A Delsarte–Yudin test of the Witting polytope as a ground state of exp(−4r²) on ℂP³

N = 40 pure states of a system with 4 levels act as classical particles. Unit vectors x and y have the distance r = √(1 − |⟨x,y⟩|²). The energy E sums exp(−4r²) over all 780 pairs, and E₀ is its minimum. The candidate is the 40 complex lines through the roots of E₈, taken as an Eisenstein lattice.

Bounds are rounded outwards (lower ones down, upper ones up).

Squared overlaps of different lines are 0 or 1/3. The lines form a tight frame, so those with one line sum to 40/4 = 10, and 27 are 1/3.

With t = |⟨x,y⟩|², a pair has f(t) = exp(4t − 4). The zonal polynomials of ℂP³ are P₁ = (4t − 1)/3, P₂ = (15t² − 10t + 1)/6, P₃ = (56t³ − 63t² + 18t − 1)/10, P₄ = (210t⁴ − 336t³ + 168t² − 28t + 1)/15, … Decimals are calculated from unrounded values, and then rounded.
t | partners n | f | P₁ | P₂ | P₃ | P₄
0 | 12 | 0.018315639 | −1/3 | 1/6 | −1/10 | 1/15
1/3 | 27 | 0.069483451 | 1/9 | −1/9 | 1/135 | 13/405
So E/N = ½ Σ n f = 1.0479204. The candidate's structure factors S_k = 1 + Σ n P_k are S₁ = 0, S₂ = 0, S₃ = 0, S₄ = 8/3, so it's a 3-design. Any configuration's S_k are sums of squares, and for h = Σ c_k P_k,
2E/N = 40c₀ − h(1) + Σ n (f − h) + Σ_(k≥1) c_k S_k.
A bound needs h ≤ f and c₁, c₂, … ≥ 0.

Equality needs h to touch f at each of the candidate's values of t, tangentially except at 0. That takes degree 2, which the design's strength covers. The divided differences of f at 0, 1/3, 1/3 are
order 0: 0.018315639, 0.069483451, 0.069483451
order 1: 0.15350344, 0.2779338
order 2: 0.3732911
Newton's products expand as
t = 1/4 + (3/4) P₁
t(t − 1/3) = 1/60 + (1/4) P₁ + (2/5) P₂
So h = 0.062913017 + 0.20845035 P₁ + 0.14931644 P₂. The slack f − h = t(t − 1/3)² f⁽³⁾(ξ)/6 is nonnegative, like every derivative of f.

Hence E₀/N ≥ (40c₀ − h(1))/2 ≈ (40 × 0.062913017 − 0.42067981)/2. Both slack sums vanish exactly on the candidate, so it is a ground state, and 1.047920 ≤ E₀/N ≤ 1.047921. Newton's products have no negative coefficient on P₁, P₂, …, so the proof works for every f with nonnegative derivatives: the candidate is universally optimal in Cohn and Kumar's sense.

Lower degrees give 0.89 (degree 1, contacts at 0.231).